Nine neutrons in the 0h11/2 shell with a hexadecapole force: bounds on the lowest I = 9/2 level

Nine neutrons occupy one j = 11/2 orbit, a finite basis of 12 states. In MeV,
H = −n₀ − 0.27 n₂ + 0.43 n₄ + 0.09 n₆ − 0.4 n₈ + 0.48 n₁₀,
where n_J counts the pairs of angular momentum J = 0, 2, …, 10. The pair energies are those of a pure hexadecapole–hexadecapole attraction, rounded. Bound E, the lowest of the two levels with total spin I = 9/2.

Bounds are rounded outwards (lower ones down, upper ones up). Gaps and percentages come from the printed numbers.

⟨H⟩ depends only on the mean n_J ≥ 0, so minimizing it under any conditions that every state obeys bounds E from below. There are 9·8/2 = 36 pairs, so E ≥ 36·(−1) = −36. Written as a sum over pairs, I² fixes X = 6 n₂ + 20 n₄ + 42 n₆ + 72 n₈ + 110 n₁₀ at I(I + 1) + 9·7·j(j + 1) = 99/4 + 9009/4 = 2277. These sum rules give −17.03, at n₀ = 35/8 and n₈ = 253/8.

The square of the rank-k multipole operator (k = 2, …, 11) can't be negative. Recoupled into pairs, it is G_k = 9 + 2 Σ R_k(J) n_J ≥ 0, with R_k(J) = −12{11/2 11/2 J; 11/2 11/2 k} (a 6j symbol). The three holes form pairs too. In a channel of w = 2J + 1 states, reordering the operators counts h_J = n_J + w(1 − 2·9/12) ≥ 0 of them, so n₀ ≥ 1/2, n₂ ≥ 5/2, n₄ ≥ 9/2, n₆ ≥ 13/2, n₈ ≥ 17/2 and n₁₀ ≥ 21/2. With v particles unpaired (the seniority), the quasi-spin Casimir gives n₀ = (9 − v)(5 − v)/24. Only v = 3 occurs here, so n₀ = 1/2.

Of these 17 inequalities the minimum violates nine. Each step imposes the violated one that raises the bound most. Only the closest runners-up are named, and bounds come from the unrounded minima.
1. G₇ = 9 − (461890 n₀ − 204782 n₂ + 127585 n₄ − 114855 n₆ + 182055 n₈ + 27775 n₁₀)/230945 is −24.7 there. Imposing G₇ ≥ 0 gives E ≥ −7.13, at n₂ ≈ 8.79, n₈ ≈ 20.24 and n₁₀ ≈ 6.97. In its place, n₁₀ ≥ 21/2 would give −11.11, n₄ ≥ 9/2 would give −11.34 and n₆ ≥ 13/2 would give −12.22.
2. Imposing n₄ ≥ 9/2 gives E ≥ −1.00, at n₂ ≈ 6.96, n₄ = 9/2, n₈ ≈ 14.58 and n₁₀ ≈ 9.96. In its place, G₈ (which was −10) would give −4.03, n₁₀ ≥ 21/2 would give −5.16 and G₆ (which was −9.0) would give −5.96.
3. G₆ = 9 + (4862 n₀ − 1258 n₂ − 425 n₄ + 1203 n₆ − 1335 n₈ − 803 n₁₀)/2431 is −6.7 there. Imposing G₆ ≥ 0 gives E ≥ −0.13, at n₂ ≈ 2.48, n₄ = 9/2, n₆ ≈ 7.01, n₈ ≈ 14.30 and n₁₀ ≈ 7.71. In its place, n₆ ≥ 13/2 would give −0.19.
4. Imposing n₁₀ ≥ 21/2 gives E ≥ 0.51, at n₀ ≈ 0.976, n₂ ≈ 4.40, n₄ = 9/2, n₆ ≈ 3.98, n₈ ≈ 11.64 and n₁₀ = 21/2. In its place, n₀ ≥ 1/2 would give 0.20.
5. Imposing n₀ ≤ 1/2 gives E ≥ 1.36, at n₀ = 1/2, n₂ ≈ 4.39, n₄ = 9/2, n₆ ≈ 5.15, n₈ ≈ 10.97 and n₁₀ = 21/2. In its place, n₆ ≥ 13/2 would give 1.27.
6. Imposing n₆ ≥ 13/2 gives E ≥ 1.95, at n₀ = 1/2, n₂ = 83/22, n₄ = 9/2, n₆ = 13/2, n₈ = 225/22 and n₁₀ = 21/2. In its place, G₃ (which was −0.48) would give 1.51.
Now all 17 hold, and G₇ and G₆ are no longer tight. The linear program's multipliers give a certificate, in which no term after the first is negative in this sector. Using Σ n_J = 36,
H = 4291/2200 + (2401/3300) h₄ + (3151/3300) h₁₀ + (204/275) (1/2 − n₀) + (237/550) h₆ − (13/6600) (X − 2277) ≥ 4291/2200.
Leaving out one group at a time, the linear program falls to −0.17 without the hole pairs and to 1.27 without seniority, and can spare the even-rank G_k or the odd-rank G_k.

Trial states in this sector bound E from above. One of greatest G₂, with n_J ≈ 0.50, 3.85, 5.11, 6.54, 8.50, 11.50, gives E ≤ 3.37. The best I = 9/2 vector in 12 determinants (20 ms), with n_J ≈ 0.50, 3.21, 4.53, 8.03, 8.96, 10.77, gives E ≤ 2.89. The best vector's excess of 0.94 MeV over 1.95 comes from the certificate's terms (multiplier times value in the unrounded state), led by (237/550)·1.53 for h₆ (70%), (3151/3300)·0.270 for h₁₀ (27%) and (2401/3300)·0.0296 for h₄ (2%). The other 1% is rounding.

For O of the form a†a†a† (T1) or a†a†a (T2), the three-body terms of O†O + OO† ≥ 0 cancel, which leaves 28 matrix conditions on the n_J, of size ≤ 6. Step 6 violates two, above all T2 at rank 21/2. With all 28, a minimum (uncertified) has n_J ≈ 0.50, 3.73, 4.55, 6.50, 10.22, 10.50.
conditions | E ≥ | gap | time
sum rules | −17.03 | 1346% | <1 ms
linear program | 1.95 | 64% | 2 ms
+ T1 | 1.95 | 64% | 20 ms
+ T2 | 1.98 | 61% | 50 ms
Gaps to the upper bound are shares of the 1.48 MeV spread of the pair energies. So 1.98 ≤ E ≤ 2.89 MeV, with the lower bound from the T2 row, whose own certificate isn't printed.

Adding ⟨H⟩ ≤ 2.89 and extremizing each n_J encloses its mean in the true lowest state.
J | linear program | + T1, T2
0 | 0.50 to 0.50 | 0.50 to 0.50
2 | 2.75 to 4.34 | 2.75 to 4.07
4 | 4.50 to 5.80 | 4.50 to 5.80
6 | 6.50 to 8.69 | 6.50 to 8.69
8 | 8.67 to 10.23 | 8.74 to 10.22
10 | 10.50 to 11.49 | 10.50 to 11.32